Extended Bose–Hubbard model on the body-centred cubic lattice at filling 1

Each site of the infinite body-centred cubic lattice holds any number of bosons, n = b†b. A site has 8 neighbours.
H = −Σ_⟨ij⟩ K_ij + 3 Σ_⟨ij⟩ n_i n_j + Σ u_i, with K_ij = b_i†b_j + h.c. and u = 20n(n − 1).
Bound e, the lowest energy per site at mean density ⟨n⟩ = 1.

Bounds and percentage ranges are rounded outwards (lower ends down, upper ends up). Gaps and other percentages come from the printed numbers.

Anderson's bound writes H as a sum of overlapping cluster Hamiltonians h, each at least its lowest level. A chemical potential handles the density: replacing u by v = u − 23n shifts e by −23. Each h conserves N = Σ n, so small N can be diagonalized (levels at or near the minimum are rounded down, to certified floors). For the tail of large N, h is bounded by a sum of one-site floors, since ±K_ij ≤ n_i + n_j, and n_i n_j ≥ 0.
A bond has h = −K₁₂ + 3n₁n₂ + (1/8)(v₁ + v₂). On |1, 1⟩, |2, 0⟩ (symmetrized) it is [−11/4, −2; −2, −3/4]. For N = 0…4 the lowest levels are 0, −3.875, −3.9861, −0.089, 7.755. For whole n the floor is 2.5n² − 6.375n ≥ 5n − 12.75 on each end, so h ≥ 5N − 25.5, which is at least −0.5 from N = 5 on. So e ≥ 23 + 4 × (−3.9861) ≥ 7.055.

For the star of bonds around a site, let h be 0.68u − 23.2n at the centre, plus the mean of 0.32u − 14.8n − 4K + 12n n_centre over its 8 neighbours. For N = 0…12 the lowest levels are 0, −23.293, −24.496, −25.243, −25.795, −26.225, −26.56, −26.807, −26.956, −26.9662, −26.491, −25.817, −25.015, and none is below −24.117 from there to N = 33. For whole n the floor is 13.6n² − 40.8n ≥ 3n − 33.2 on the centre and 0.8n² − 3.15n ≥ 3n − 11.8 on each of 8 tips, so h ≥ 3N − 127.6, which is at least −25.6 from N = 34 on. The stars add up to H with u replaced by u − 38n, so e ≥ 38 − 26.9662 ≥ 11.033.

Trial states bound e from above. The best Gutzwiller product of one-site states that was found has probabilities P(0), P(1), … ≈ 0.041, 0.919, 0.040, <0.001, … with |⟨b⟩| = 0.47. From its unrounded amplitudes, on-site energy 1.63, neighbours' interaction 12 and hopping −1.764 give e ≤ 11.866. Products of clusters of 2 sites, holding 1/8 of the bonds, give 11.824. Those of 4 sites, holding 1/4 of the bonds, give 11.781. A pair gas starts from n = 1 everywhere, with energy 12. Exciting a bond to (|2, 0⟩ + |0, 2⟩)/√2 costs Δ = 37, with matrix element τ = 2. Let ψ be the square root of a distribution that excites disjoint bonds with weight y² each, y = 0.052. As ψ ≥ 0 and no off-diagonal element of H is positive, other hops can be dropped, and a bond that is excited with probability w adds at most w(Δ − 2τ/y). The monomer–dimer recursion gives w ≥ 0.002599. With 4 bonds per site that adds at most −0.415, so e ≤ 11.585.

In the table, a cluster's bonds first have equal weights within a class, each with its share of its ends. Then each u, n, K_ij and n_i n_j gets its own weight. The chemical potential is optimized for every entry. Sectors up to the listed N are certified one by one, on symmetric states, which hold the lowest level by Perron–Frobenius. Gaps from the reweighted bounds to 11.585 are relative to T = 0.800, the size of the retained hopping energy in the pair gas.
clusters | sites | N ≤ | states in the largest sector | e ≥ (equal) | e ≥ (reweighted) | gap | seconds
bonds | 2 | 24 | 13 | 7.055 | 7.055 | 566% | 0.06
4-rings | 4, 4 | 10 | 47 | 9.594 | 9.594 | 249% | 0.1
stars | 9 | 34 | 29647 | 10.910 | 11.034 | 69% | 25

Once averaged over the lattice's symmetries, a state has the same ⟨n⟩, ⟨u⟩ and ⟨K⟩ throughout each class, and reweighting exploits that. The optimum of the equally weighted stars has these uncertified averages:
part | averages | its best share of the class's u or K
α: 1 site of degree 8 | ⟨n⟩ = 1.00, ⟨u⟩ = 2.54 | 0.68
β: 8 sites of degree 1 | ⟨n⟩ = 1.00, ⟨u⟩ = 1.23 | 0.32
8 bonds α–β | ⟨K⟩ = 0.70 | 1.00
After reweighting, ⟨u⟩ = 2.01 on sites and ⟨K⟩ = 0.71 on bonds. Leaving the weights of n or of u unoptimized gives 10.990 or 10.910. With all weights free, also making equivalent sites agree on every P(n) up to n = 4 adds nothing visible. At the reweighted optimum (11.034) the 9-site cluster has N = 9. Thus 11.034 ≤ e ≤ 11.585, and the Gutzwiller bound is too high by 35% to 104% of T.

With the hopping scaled by s, using reweighted 4-rings:
s | e ≥ | Gutzwiller e ≤ | its largest |⟨b⟩|
1/4 | 11.855 | 12.000 | 0
1/2 | 11.411 | 12.000 | 0
3/4 | 10.651 | 12.000 | 0
5/4 | 8.300 | 11.173 | 0.67
3/2 | 6.837 | 10.132 | 0.76
2 | 3.598 | 7.492 | 0.85
As e is concave in s, the true hopping energy at s = 1 is at least (3.598 − 11.585)/1 = −7.987 and at most (11.585 − 11.855)/0.75 = −0.36.